Bounds on the strength of the ¹A′ → ¹A″ line of methyl nitrite

Methyl nitrite, CH₃NO₂, has the SMILES CON=O, whose order numbers its heavy atoms. The conformer taken has these (x, y, z) in Å and their images under x → −x: C1 (0, 0, −0.85), O2 (0, −0.63, 0.44), N3 (0, 0.37, 1.45), O4 (0, −0.13, 2.52), H on C1 (0.90, 0.61, −0.99), H on C1 (0, −0.82, −1.57). Ĥ is the Coulomb Hamiltonian of 24 electrons (8 more are frozen) in 14 orbitals: 5a′² 6a′² 7a′² 8a′² 9a′² 10a′² 1a″² 2a″² 11a′² 12a′² 3a″² 13a′² of Hartree–Fock (RHF) in cc-pVDZ, and the lowest 2 of the 7 virtual combinations closest to the STO-3G space. Its rounded integrals define a finite-basis problem, not the continuum one. Energies are in mEh, with totals counted from E(RHF) = −243.681 Eh. The Fock levels are 5a′ −1591 (47% on O4), 6a′ −1396 (59% on O2), 7a′ −992 (30% on C1), 8a′ −897, 9a′ −739 (38% on O4), 10a′ −718 (38% on O4), 1a″ −690 (33% on O2), 2a″ −604, 11a′ −594 (34% on C1), 12a′ −561 (32% on O2), 3a″ −473 (58% on O2), 13a′ −441 (42% on O4), 4a″ 154 (57% on N3) and 14a′ 403 (48% on N3). Percentages are uncertified weights of orbitals on atoms and, below, of vectors in excitations i → a of the RHF determinant (only the largest are listed). The active orbitals are then relaxed to minimize the mean energy of the two states below (CASSCF), and keep their names.

ψ₀ is the lowest of 1665 ¹A′ states and ψ₁ the lowest of 1520 ¹A″ states (in Cs), ω above it. Bound T = |⟨ψ₁|Σx|ψ₀⟩|, with the sum over electrons, in bohr, and this component's oscillator strength f = ⅔ωT² (ω in Eh), given sharp floors under the next level of each symmetry. The trial pairs φ₀, φ₁ start from the determinant with RHF's occupations and its best combination of single excitations (rank 0/1), and are improved by the Ritz method in their Krylov spaces. Bounds are rounded outwards. Widths are taken from the printed bounds; other table entries, intermediate steps and diagnostics use unrounded values.

As an exception, the bounds on f come from the printed ones on T and ω. The sines s₀ and s₁ and the margin e are rounded up, and the percentage after “at least” down.

ψ₁ is 82% 13a′ → 4a″ and 5.2% 12a′ → 4a″. The second levels, rounded down and proved by untimed Cholesky factorizations, are β = 146 for ¹A′ (64% 3a″ → 4a″) and 161 for ¹A″ (29% 12a′ → 4a″). Filling the highest eigenvalues of x in these orbitals, 1.18, 0.74, 0.66, 0.64, 0, 0, 0, 0, 0, 0, −0.64 and −0.66, with 24 electrons gives ‖Σx‖ ≤ 3.9.

A trial state with mean energy E and spread σ is within an angle tan θ ≤ σ/(β − E) of its target; call the resulting sines s₀ and s₁. Let t = |⟨φ₁|Σx|φ₀⟩|, and let Δ_j = √(‖Σx φ_j‖² − t²) be the size of whatever else the operator makes of φ_j. Splitting each ψ along and across its φ, Cauchy–Schwarz puts T within e = s₁Δ₀ + s₀Δ₁ + s₀s₁‖Σx‖ of t cos θ₀ cos θ₁.

At Krylov 8, tan θ₀ ≤ 13.14/(146 + 98.47) and tan θ₁ ≤ 12.38/(161 − 25.66), so s₀ = 0.0537 and s₁ = 0.0912. There t = 0.1613, Δ₀ = 0.889 (56% 8a′ → 4a″ and 28% 7a′ → 4a″) and Δ₁ = 0.710 (41% 8a′ 13a′ → 4a″² and 22% 7a′ 13a′ → 4a″²). So e = 0.0912×0.889 + 0.0537×0.710 + 0.0537×0.0912×3.9 ≈ 0.139, and T lies between 0.9944×0.1613 − e and 0.1613 + e, in [0.02, 0.30]. Temple's corrections σ²/(β − E) are 0.707 and 1.13, which put ω in [122.9, 124.9] about E₁ − E₀ = 124.13.
trial pair | dimensions | ms | t | Δ₀ | Δ₁ | s₀ | s₁ | T | ω | f
rank 0/1 | 1/12 | 0.3 | 0.1981 | 0.925 | 0.715 | 0.937 | 0.994 | [0, 5.5] | [−2762, 1105] | ≤ 23
Krylov 2 | 2/2 | 7 | 0.1879 | 0.889 | 0.711 | 0.626 | 0.835 | [0, 3.5] | [−130, 268] | ≤ 2.2
Krylov 4 | 4/4 | 12 | 0.1737 | 0.879 | 0.706 | 0.240 | 0.406 | [0, 1.1] | [97, 139] | [0, 0.12]
Krylov 6 | 6/6 | 16 | 0.1664 | 0.887 | 0.708 | 0.0925 | 0.153 | [0, 0.43] | [120.8, 126.2] | [0, 0.016]
Krylov 8 | 8/8 | 20 | 0.1613 | 0.889 | 0.710 | 0.0537 | 0.0912 | [0.02, 0.30] | [122.9, 124.9] | [0, 0.0075]
Krylov 12 | 12/12 | 29 | 0.1575 | 0.888 | 0.710 | 0.0145 | 0.0203 | [0.128, 0.188] | [124.07, 124.19] | [0.0013, 0.0030]
Krylov 16 | 16/16 | 37 | 0.1573 | 0.889 | 0.710 | 0.00255 | 0.00593 | [0.150, 0.165] | [124.129, 124.136] | [0.00186, 0.00226]
Krylov 24 | 24/24 | 55 | 0.1573 | 0.889 | 0.710 | 9.93×10⁻⁵ | 0.000747 | [0.1565, 0.1580] | [124.132, 124.134] | [0.002026, 0.002066]

At Krylov 24, 90% of e comes from the upper state's angle alone; the upper state is 135 below its β, and the lower one 245. T's interval, of first order in the errors, is 0.95% of its middle wide, while ω's, of second order, is 0.0016%. This space has no diffuse or outer correlating orbitals, so the real line can lie far from the model's. The starting pair gives f = 0.00300, at least 45% too high.

Varying C1–O2 (moving its two sides rigidly), with new orbitals, Krylov 24 gives (omitting any geometry where the exact T or ω is too small, or ψ₁ is far from the starting φ₁):
C1–O2 | upper state | s₀ | s₁ | T | ω
1.30 Å | 78% 13a′ → 4a″ | 0.000116 | 0.000788 | [0.1616, 0.1633] | [122.952, 122.953]
1.44 Å | 82% 13a′ → 4a″ | 9.93×10⁻⁵ | 0.000747 | [0.1565, 0.1580] | [124.132, 124.134]
1.70 Å | 84% 13a′ → 4a″ | 2.14×10⁻⁵ | 0.000145 | [0.15501, 0.15530] | [120.373, 120.374]
1.90 Å | 82% 13a′ → 4a″ | 6.17×10⁻⁵ | 0.000482 | [0.15490, 0.15585] | [120.752, 120.753]

So T falls at each step up to 1.70 Å. The energy ω is higher at 1.44 Å than at any other value shown, and ω is lower at 1.70 Å than at any other value shown.